Three bosons in a harmonic trap with a dimple, in one dimension

Three bosons (ħ = m = 1) move in the continuum on the whole line, in the potential v(x) = 0.125x² − exp(−(x − 1)²). They have the softened dipolar repulsion w(r) = 0.5/(r² + 1)^(3/2). E is the lowest level, and E′ the second level.

Bounds, including those on v, orbital energies and Onsager's cost, are rounded outwards (lower ones down, upper ones up). Gaps and the percentage recovered come from the printed numbers.

Cutting the line at ±7 with Neumann conditions can only lower E, and v ≥ 6.124 outside. With one, two or three particles out there, their repulsion dropped and the rest bounded as below, the energy is at least −0.363 + 6.124 = 5.761, −0.312 + 2 × 6.124 = 11.936 or 3 × 6.124 = 18.372. So a lower bound for |x| < 7 holds on the whole line, up to 5.761.

Inside the cuts, orbitals 1 to 4 have energies of at least −0.312, 0.493, 1.061, 1.602. Dropping w gives E ≥ −3 × 0.312 = −0.936.

Onsager: w is positive definite, so the three particles with countercharges 0.9, 1.1 and 0.7 at −0.25, 0.75 and 1.5 have energy ≥ 0, self-terms included. In place of their repulsion, v gains 0.9w(|x + 0.25|) + 1.1w(|x − 0.75|) + 0.7w(|x − 1.5|), at a cost of ½(3 + 0.9² + 1.1² + 0.7²)w(0) + 0.77w(0.75) + 0.99w(1) + 0.63w(1.75) ≤ 1.789. The new levels inside the cuts give E ≥ 3 × 0.403 − 1.789 = −0.580, recovering 47% of w's effect (about 0.762).

A preliminary trial state gives E ≤ −0.17. Bazley's inequality w ≥ P[P(w + c)⁻¹P]⁻¹P − c holds for any projection P and shift c > 0. If P keeps the orbital products with energy under the cutoff −0.17 + 3c, all others stay at or above −0.17, and a finite matrix gives the bound. Projected singly, the pairs in the orbitals (1,1,1), even or odd under exchange, would trade means for harmonic means:
pair | number | ⟨w⟩ | 1/⟨1/(w + 0.2)⟩ − 0.2
(1,1) even | 3 | 0.273 | 0.216
First order is about −0.936 + 3 × 0.273 ≈ −0.117. The cutoff 0.43 keeps two states and gives −0.289. The best trial state's main configurations in the first eight orbitals have these uncertified weights.
orbitals | energy | in that matrix's lowest state | in the best trial state
(1,1,1) | −3 × 0.312 = −0.936 | 0.9844 | 0.9525
(1,1,3) | −2 × 0.312 + 1.061 = 0.437 | left out | 0.0183
(1,1,2) | −2 × 0.312 + 0.493 = −0.131 | 0.0156 | 0.0166
(1,2,2) | −0.312 + 2 × 0.493 = 0.674 | left out | 0.0062
(1,1,4) | −2 × 0.312 + 1.602 = 0.978 | left out | 0.0036
(1,2,3) | −0.312 + 0.493 + 1.061 = 1.242 | left out | 0.0009
(1,3,3) | −0.312 + 2 × 1.061 = 1.810 | left out | 0.0004
all others | – | under 0.0005 | 0.0015

Rayleigh–Ritz with walls at ±7 gives upper bounds, and gaps are relative to w's effect, 0.762.
c | cutoff | Neumann states | lower | upper | gap | time
0.2 | 0.43 | 2 | −0.29 | −0.12 | 22% | 30 ms
0.5 | 1.33 | 6 | −0.208 | −0.168 | 5.2% | 30 ms
1 | 2.83 | 18 | −0.186 | −0.171 | 2.0% | 30 ms
2 | 5.83 | 83 | −0.1762 | −0.1739 | 0.30% | 40 ms
3 | 8.83 | 227 | −0.17491 | −0.17428 | 0.083% | 60 ms
7 | 20.83 | 1570 | −0.174449 | −0.174429 | 0.0026% | 1.4 s
So −0.174449 ≤ E ≤ −0.174429. The trial state has ⟨Σw⟩ ≈ 0.697 and largest natural occupations 2.9796, 0.0177, 0.0025, 0.0002.

The same method encloses the other states.
state | bound without w (inside the cuts) | main orbitals and weight | lower | upper | minus E
second level | −0.131 | (1,1,2), 89% | 0.496329 | 0.496394 | [0.670758, 0.670843]
third level | 0.437 | (1,1,3), 83% | 0.997033 | 0.997104 | [1.171462, 1.171553]

Other repulsions give:
w | E | E′ − E
0.05/(r² + 1)^(3/2) | [−0.85349, −0.85347] | [0.79208, 0.79212]
0.125/(r² + 1)^(3/2) | [−0.73359, −0.73351] | [0.77253, 0.77267]
0.25/(r² + 1)^(3/2) | [−0.53953, −0.53931] | [0.73862, 0.73902]
0.75/(r² + 1)^(3/2) | [0.15569, 0.15657] | [0.61077, 0.61243]